Rotational levels of ²⁴Mg¹²C up to J = 80

For the ³Σ⁻ state of ²⁴Mg¹²C, with electron spin ignored, let ρ = r/(2.093 Å) > 0 be the scaled bond length and z = 1 − 1/ρ. At rotational quantum number J, in cm⁻¹,

H_J = 0.4811(−d²/dρ² + J(J + 1)/ρ²) + V, V = 140200z² − 174000z³ − 228000z⁴ − 219000z⁵ + 2600000z⁶.

The constant B = 0.4811 belongs to the reduced mass 7.9983 u. V was fitted to B3LYP/def2-TZVPP energies from 1.79 to 2.69 Å (rms error 4 cm⁻¹ about its unrounded minimum) and made to keep a single well outside that range; the rounded numbers define H_J.

Bound the lowest eigenvalue E(J) for J ≤ 80, and the rotational constant B₀ = 0.4811⟨1/ρ²⟩ of the J = 0 state. All claims are about this model, not about experiment.

Bounds, including the coefficients of linear ones, the range of B₀'s percentage change and any figure marked "at least", are rounded outwards (lower ones down, upper ones up). Gaps and percentages come from the printed numbers.

By Sturm's theorem V ≥ 81050(z − 0.0005)² − 0.05 for all z < 1. The right side is Kratzer's potential, 81050/ρ² − 162019/ρ + 80968.92. Its 1/ρ² term joins the centrifugal one, leaving a Coulomb problem at any J. With g = 81050/0.4811 = 168468.094 and n = ½ + √(g + (J + ½)²),

E(J) ≥ 81050·0.9995²·(1 − g/n²) − 0.05.

At J = 0, n = 410.948954 and E ≥ 196.9; at J = 80, n = 418.768268 and E ≥ 3185.1. The curve 79000(z + 0.003)² − 2, also under V and with its own g = 164207.026, gives a lower bound β on the next level when n is raised by 1.

Trial functions ρ^p exp(−bρ) have rational moments. For J = 0 take p = 536.9 and b = 535, so that (1073.8 − k)⟨zᵏ⁺¹⟩ = (3.8 − 2k)⟨zᵏ⟩ + k⟨zᵏ⁻¹⟩ and ⟨z⟩ = 0.00354, ⟨z²⟩ = 0.000938078, ⟨z³⟩ = 6.428×10⁻⁶, ⟨z⁴⟩ = 2.61×10⁻⁶, ⟨z⁵⟩ = 1.38×10⁻⁸ and ⟨z⁶⟩ = 1.22×10⁻⁸. The kinetic energy is 0.4811·535²/1072.8 = 128.358 and ⟨V⟩ = 131.519 − 1.119 − 0.596 − 0.003 + 0.032. The sum ε, rounded up below, is an upper bound, and with the variance σ² Temple's lower bound is ε − σ²/(β − ε).

J | Kratzer's bound | p | b | ε | σ² | β | Temple's bound
0 | 196.9 | 536.9 | 535 | 258.20 | 150 | 583.2 | 257.72
20 | 397.6 | 535.7 | 533 | 458.69 | 151 | 783.7 | 458.22
40 | 974.7 | 532 | 527 | 1037.75 | 157 | 1360.4 | 1037.25
60 | 1912.3 | 526.7 | 518 | 1985.53 | 164 | 2297 | 1985.00
80 | 3185.1 | 517.8 | 504 | 3285.59 | 176 | 3567.4 | 3284.95

At J = 80 the gap between the bounds, relative to the rotational energy 3027, is 3.3% with Kratzer's curve (200 ms) and 0.021% with Temple's (70 ms, given β). Mixing in the powers ρ^(p−2) to ρ^(p+2) gives [3285.45390, 3285.45479], or 2.9×10⁻⁵% (4 ms, given β, p and b), and with ρ^(p−4) to ρ^(p+4) the gap is 6.6×10⁻⁸% (6 ms). Those nine functions give 258.092449 ≤ E(0) ≤ 258.092451, 458.588860 ≤ E(20) ≤ 458.588862, 1037.640478 ≤ E(40) ≤ 1037.640479, 1985.416459 ≤ E(60) ≤ 1985.416461 and 3285.454684 ≤ E(80) ≤ 3285.454686.

H_J is linear in λ = J(J + 1), so E is a minimum of linear functions and concave in λ. It lies above the chord from λ = 0 to 6480, and below the line given by the J = 0 trial function, whose ⟨1/ρ²⟩ is 1070²/(1073.8·1072.8). For all 81 values of J at once,

258.092 + 0.467185λ ≤ E(J) ≤ 258.2 + 0.478147λ.

At J = 40 (λ = 1640) this reads 1024.2754 ≤ E ≤ 1042.36108. The chord loses 13 there, against 63 for Kratzer's curve.

B₀ is the slope at λ = 0, so it lies between the slopes of the chords on either side. The operator is just as well defined for the unphysical λ = ±¼. Thirteen functions give E ≥ 257.97293190 at λ = −¼, E ≤ 258.09245023 at 0 and E ≥ 258.21196834 at ¼, so 0.47807244 ≤ B₀ ≤ 0.47807332. Zero-point motion thus changes the rotational constant of ²⁴Mg¹²C by −0.6293% to −0.6291%. Dunham's first-order estimate, with ω = 2√(0.4811·140200) and a₁ = −174000/140200 − 2, is B + 3B²(1 + a₁)/ω = 0.4781041, too high by at least 3.0×10⁻⁵.

Concavity also makes the rigid rotor E(0) + B₀λ an upper bound. Its certified excess, beside the usual centrifugal estimate (0.4811²/140200)λ², is:

J | excess | estimate
20 | [0.29401, 0.29439] | 0.29122
40 | [4.4907, 4.4923] | 4.4403
60 | [22.4211, 22.4244] | 22.115
80 | [70.5471, 70.5529] | 69.32

At J = 80 the estimate is too low by at least 1.2.

Gaps and ratios use the printed bounds unless stated. Intermediate decimals and uncertified values are each rounded from full precision.